Levels of a sum of two powers, bounded by its classical partition function

In the continuum in three dimensions, H = −∇² + V(r) (ħ = 1, mass ½), with V(r) = r² + r^(3/2). Bound the lowest level E for ℓ = 0, 1, 2, 5, 7, 8 and 10, from integrals of the Boltzmann factor e^(−tV). Errors, in brackets, are relative to the kinetic energy.

Bounds are rounded outwards (lower ones down, upper ones up). Errors come from the printed numbers, unless stated otherwise.

Dividing out r^ℓ makes each of these levels a ground state in D = 3 + 2ℓ dimensions. There the classical partition function is Z = cJ/t^(D/2), with J = ∫r^(D−1) e^(−tV) dr and c = 2^(1−D)/Γ(D/2). Golden–Thompson gives e^(−tE) ≤ Z for every t (Symanzik's bound). One can instead bound the kinetic energy by the density's entropy (log-Sobolev), and then use Gibbs' variational principle. That raises the bound to E ≥ (D ln(e/2) − ln Z)/t, which is exact for an oscillator. For comparison, Hardy's inequality gives E ≥ min[V + 0.25(D − 2)²/r²]. From above, ψ = e^(−tV/2) has the energy ⟨V⟩ + 0.25t²⟨V′²⟩, where V′ = 1.5√r + 2r. Integrals are enclosed in interval arithmetic, and errors are measured from the middle of a validated node count's interval.

For ℓ = 0, D = 3, c = 1/(2√π) and 4.15335 < E < 4.15336, with a kinetic energy near 1.95.
- Hardy's inequality gives the minimum of V + 0.25/r², at r ≈ 0.60, so E ≥ 1.51 (136%).
- Symanzik, at t = 1: J ≈ 0.1575 and ln Z ≈ −3.114, so E ≥ 3.11 (54%).
- Log-Sobolev, at t = 0.77: J ≈ 0.245980, so tE is at least about 0.92056 + 2.27597, and E ≥ 4.1513 (0.11%). Numerically, Gibbs' step causes 77% of the unrounded error.
- The trial state, at t = 0.77: ⟨V⟩ ≈ 2.21044 and ⟨V′²⟩ ≈ 13.15860, so E ≤ 4.1609 (0.39%).

The log-Sobolev bound in the other sectors:
ℓ | c | t | J | ln Z | lower
1 | 1/(12√π) | 0.79 | 0.265671 | −3.79346 | 6.7439 (0.063%)
2 | 1/(120√π) | 0.8 | 0.497408 | −5.27720 | 9.2814 (0.043%)
5 | 1/(665280√π) | 0.82 | 19.5836 | −9.71570 | 16.7131 (0.020%)
7 | 1/(518918400√π) | 0.83 | 580.727 | −12.69154 | 21.5759 (0.014%)
8 | 1/(17643225600√π) | 0.833 | 3935.71 | −14.15228 | 23.9885 (0.013%)
10 | 1/(28158588057600√π) | 0.84 | 246531 | −17.12093 | 28.7839 (0.010%)

The other two lower bounds, the trial state's upper bound, and the true level with its uncertified kinetic energy:
ℓ | Hardy | Symanzik | trial state | E between | ⟨T⟩
1 | 4.21 (80%) | 5.05 (53%) | 6.7527 (0.21%) | 6.74589 and 6.74590 | 3.17
2 | 6.80 (57%) | 6.94 (53%) | 9.2894 (0.14%) | 9.28326 and 9.28327 | 4.38
5 | 14.31 (30%) | 12.49 (53%) | 16.7196 (0.062%) | 16.71468 and 16.71469 | 7.93
7 | 19.2 (23%) | 16.1 (53%) | 21.5819 (0.044%) | 21.57736 and 21.57737 | 10.3
8 | 21.6 (21%) | 17.9 (53%) | 23.9943 (0.038%) | 23.98992 and 23.98993 | 11.4
10 | 26.4 (17%) | 21.4 (54%) | 28.7893 (0.029%) | 28.78528 and 28.78529 | 13.7

Hardy beats Symanzik for ℓ = 5, 7, 8 and 10, but never beats log-Sobolev here.